Choosing moments to bound the energy of a nine-site piece of the triangular lattice in the Hubbard model

The sites, with one orbital each, lie on a triangular grid:

       1   2   3
 4   5       6   7
       8   9

The 11 nearest-neighbour bonds are 1–2–3, 4–5, 6–7, 8–9, 1–5, 2–6, 3–6, 3–7, 5–8 and 6–9. The Hamiltonian is H = −t Σ hᵢⱼ + U Σ nᵢ↑nᵢ↓, where hᵢⱼ = Σσ (c†ᵢσ cⱼσ + h.c.) hops along a bond. Here t = 1 and U = 2, so energies are in units of t.

E₀ is the lowest energy of this finite lattice model with eight electrons. Which of 10 families of constraints raise a lower bound on it most cheaply?

Bounds are rounded outwards (lower ones down, upper ones up). Unless stated otherwise, gaps and percentages come from the printed numbers.

The one-electron levels are −2.806, −1.794, −1.057, −0.416, 0.293, 0.652, 1.443, 1.499 and 2.185, so eight free electrons close a shell below a gap of 0.709, at a total of −12.15. With the interaction, the best determinant found, which breaks spin symmetry with |n↑ − n↓| up to 0.62, gives E₀ ≤ −8.5972, and a Lanczos vector of spin 0 over 15,876 determinants gives E₀ ≤ −9.1620. Their difference, 0.5648, serves as the correlation energy.

A ground state makes the matrix ⟨A†B⟩ positive semidefinite for A, B in any list of operators, and has ⟨A†(Σnᵢ − 8)⟩ = 0, so the least ⟨H⟩ under these conditions is a lower bound. The first list has 1, cᵢσ, nᵢ, nᵢ↑nᵢ↓, cᵢ↑cᵢ↓, the spins Sᵢ and their adjoints. Averaging over spin rotations leaves 270 unknown moments, and the bound is −12.1431. No state has the optimal moments found. They make site 5 empty, single and double with probabilities p₀ = 0.000, p₁ = 1.000 and p₂ = 0.000, for which Cauchy–Schwarz limits √(⟨h₁₅⟩² + ⟨h₄₅⟩² + ⟨h₅₈⟩²) to √(8p₁)(√p₀ + √p₂) = 0.00, yet they have √(0.902² + 1.536² + 0.883²) = 1.99.

At site 2 the equations of motion are
  [c₂↑, H] = −c₁↑ − c₃↑ − c₆↑ + 2n₂↓c₂↑,
  [n₂↓c₂↑, H] = 2n₂↓c₂↑ − (n₂↓c₁↑ − S⁻₂c₁↓ + c†₁↓c₂↑c₂↓) − (n₂↓c₃↑ − S⁻₂c₃↓ + c†₃↓c₂↑c₂↓) − (n₂↓c₆↑ − S⁻₂c₆↓ + c†₆↓c₂↑c₂↓).
They suggest some of these 10 candidates, each taken together with adjoints, spin-rotated images and i ↔ j:
- Hubbard operators: nᵢ↓cᵢ↑ on the 9 sites
- singlet pairs: cᵢ↑cⱼ↓ − cᵢ↓cⱼ↑ on the 11 bonds
- triplet pairs: cᵢ↑cⱼ↑ on the 11 bonds
- spin-dressed electrons: Sᶻᵢcⱼ↑ + S⁻ᵢcⱼ↓ on the 11 bonds
- pair-dressed holes: c†ⱼ↓cᵢ↑cᵢ↓ on the 11 bonds
- spin-3/2 operators: S⁺ᵢcⱼ↓ on the 11 bonds
- spin twists: Sᵢ×Sⱼ on the 11 bonds
- distant spin dressings: Sᶻᵢcₖ↑ + S⁻ᵢcₖ↓ on the 12 pairs i, k two bonds apart
- distant charge dressings: nᵢcₖ↑ on the 12 pairs i, k two bonds apart
- three-site density matrices: ρ ⪰ 0 on the 15 connected triples

Each round tries every candidate left. The table gives the share of the remaining gap that it closes, and in brackets the moments that it adds. Of those that close at least 2% and a third of the round's largest share, the best per added moment is kept. A row ends when its family is kept, and too large means over 3500 moments. Nothing tried in round 5 reaches 2%, so we stop there. Figures for sets whose bounds aren't printed use unrounded values.

candidate | round 1 | round 2 | round 3 | round 4 | round 5
Hubbard operators | 87% (108)
singlet pairs | 34% (154) | 0% (132) | 0% (132) | 0% (132) | 1% (81)
triplet pairs | 0% (55) | 0% (55) | 0% (55) | 0% (55) | 0% (36)
spin-dressed electrons | 0% (388) | 57% (497)
pair-dressed holes | 49% (358) | 7% (490) | 12% (781) | 10% (1079) | too large
spin-3/2 operators | 0% (287) | 0% (265) | 9% (140) | 0.2% (92) | 0% (92)
spin twists | 0% (55) | 0% (55) | 2% (55) | 0.1% (55) | 0.2% (36)
distant spin dressings | 0% (445) | 41% (553) | 52% (928)
distant charge dressings | <0.1% (433) | 14% (541) | 10% (960) | 7% (1213) | too large
three-site density matrices | 66% (1089) | 20% (1020) | 22% (847) | 12% (795)

round | added | moments | largest block | seconds for the kept set | E₀ ≥ | gap/correlation energy
1 | Hubbard operators | 378 | 18 | 0.05 | −9.5489 | 69%
2 | spin-dressed electrons | 875 | 40 | 0.5 | −9.3278 | 29%
3 | distant spin dressings | 1803 | 64 | 3.1 | −9.2416 | 14%
4 | three-site density matrices | 2598 | 64 | 9.1 | −9.2323 | 12%

The spin-dressed electrons work together with the Hubbard operators: they raise the bound by under 0.001 in round 1, but by 0.2211 in round 2. Once the Hubbard operators are in, the gain from three-site density matrices falls from 1.959 to 0.079. Leaving one family out of the final set multiplies its gap by 5.0 (Hubbard operators), 2.7 (spin-dressed electrons), 1.83 (distant spin dressings) and 1.13 (three-site density matrices).

Here are some uncertified moments of the optima found, beside the trial state's. Spin correlations are left out where the energy needn't fix them yet.

moment | round 1 | round 2 | round 4 | trial state
⟨n₁⟩ | 0.952 | 0.963 | 0.972 | 0.976
⟨n₂⟩ | 0.899 | 0.940 | 0.943 | 0.946
⟨n₃⟩ | 0.729 | 0.699 | 0.699 | 0.693
⟨n₄⟩ | 0.950 | 0.941 | 0.942 | 0.948
⟨n₅⟩ | 0.955 | 0.963 | 0.969 | 0.976
⟨n₆⟩ | 0.783 | 0.746 | 0.738 | 0.730
⟨n₇⟩ | 0.841 | 0.856 | 0.846 | 0.834
⟨n₁↑n₁↓⟩ | 0.113 | 0.139 | 0.151 | 0.159
⟨n₂↑n₂↓⟩ | 0.106 | 0.142 | 0.151 | 0.158
⟨n₃↑n₃↓⟩ | 0.072 | 0.077 | 0.079 | 0.082
⟨n₄↑n₄↓⟩ | 0.067 | 0.088 | 0.100 | 0.112
⟨n₅↑n₅↓⟩ | 0.155 | 0.166 | 0.170 | 0.177
⟨n₆↑n₆↓⟩ | 0.091 | 0.099 | 0.099 | 0.101
⟨n₇↑n₇↓⟩ | 0.066 | 0.088 | 0.095 | 0.100
⟨h₁₂⟩ | 1.299 | 1.362 | 1.414 | 1.430
⟨h₁₅⟩ | 0.959 | 0.934 | 0.900 | 0.881
⟨h₂₃⟩ | 0.794 | 0.769 | 0.741 | 0.727
⟨h₂₆⟩ | 0.718 | 0.701 | 0.702 | 0.695
⟨h₃₆⟩ | 1.017 | 1.089 | 1.095 | 1.111
⟨h₃₇⟩ | 1.159 | 1.141 | 1.156 | 1.169
⟨h₄₅⟩ | 1.293 | 1.338 | 1.355 | 1.395
⟨S₁·S₂⟩ | – | −0.325 | −0.321 | −0.321
⟨S₁·S₅⟩ | – | −0.170 | −0.129 | −0.118
⟨S₂·S₃⟩ | – | −0.101 | −0.078 | −0.067
⟨S₂·S₆⟩ | – | −0.072 | −0.064 | −0.057
⟨S₃·S₆⟩ | – | −0.138 | −0.139 | −0.144
⟨S₃·S₇⟩ | – | −0.197 | −0.190 | −0.184

With the multipliers checked in interval arithmetic, the families kept give −9.2323 ≤ E₀ ≤ −9.1620. For other values of U, here is the bracket with the first list and Hubbard operators, and the share of it that one more family closes.

U | −8 | −2 | 1 | 4 | 8 | 16
E₀ ≤ | −35.438 | −16.447 | −10.496 | −7.275 | −5.387 | −4.083
E₀ ≥ | −36.401 | −16.816 | −10.623 | −8.155 | −6.683 | −5.462
singlet pairs | 0% | 0% | 0% | 0% | 0.1% | 0.1%
triplet pairs | 0% | 0% | 0% | 0% | 0% | 0%
spin-dressed electrons | 13% | 26% | 55% | 56% | 55% | 55%
pair-dressed holes | 17% | 14% | 10% | 5% | 3% | 2%
spin-3/2 operators | 0% | 0% | 0% | 0% | 0% | 0%
spin twists | 0% | 0% | 0% | 0% | 0% | 0%
distant spin dressings | 3% | 24% | 44% | 36% | 34% | 31%
distant charge dressings | 7% | 20% | 19% | 10% | 7% | 7%
three-site density matrices | 32% | 11% | 9% | 36% | 52% | 68%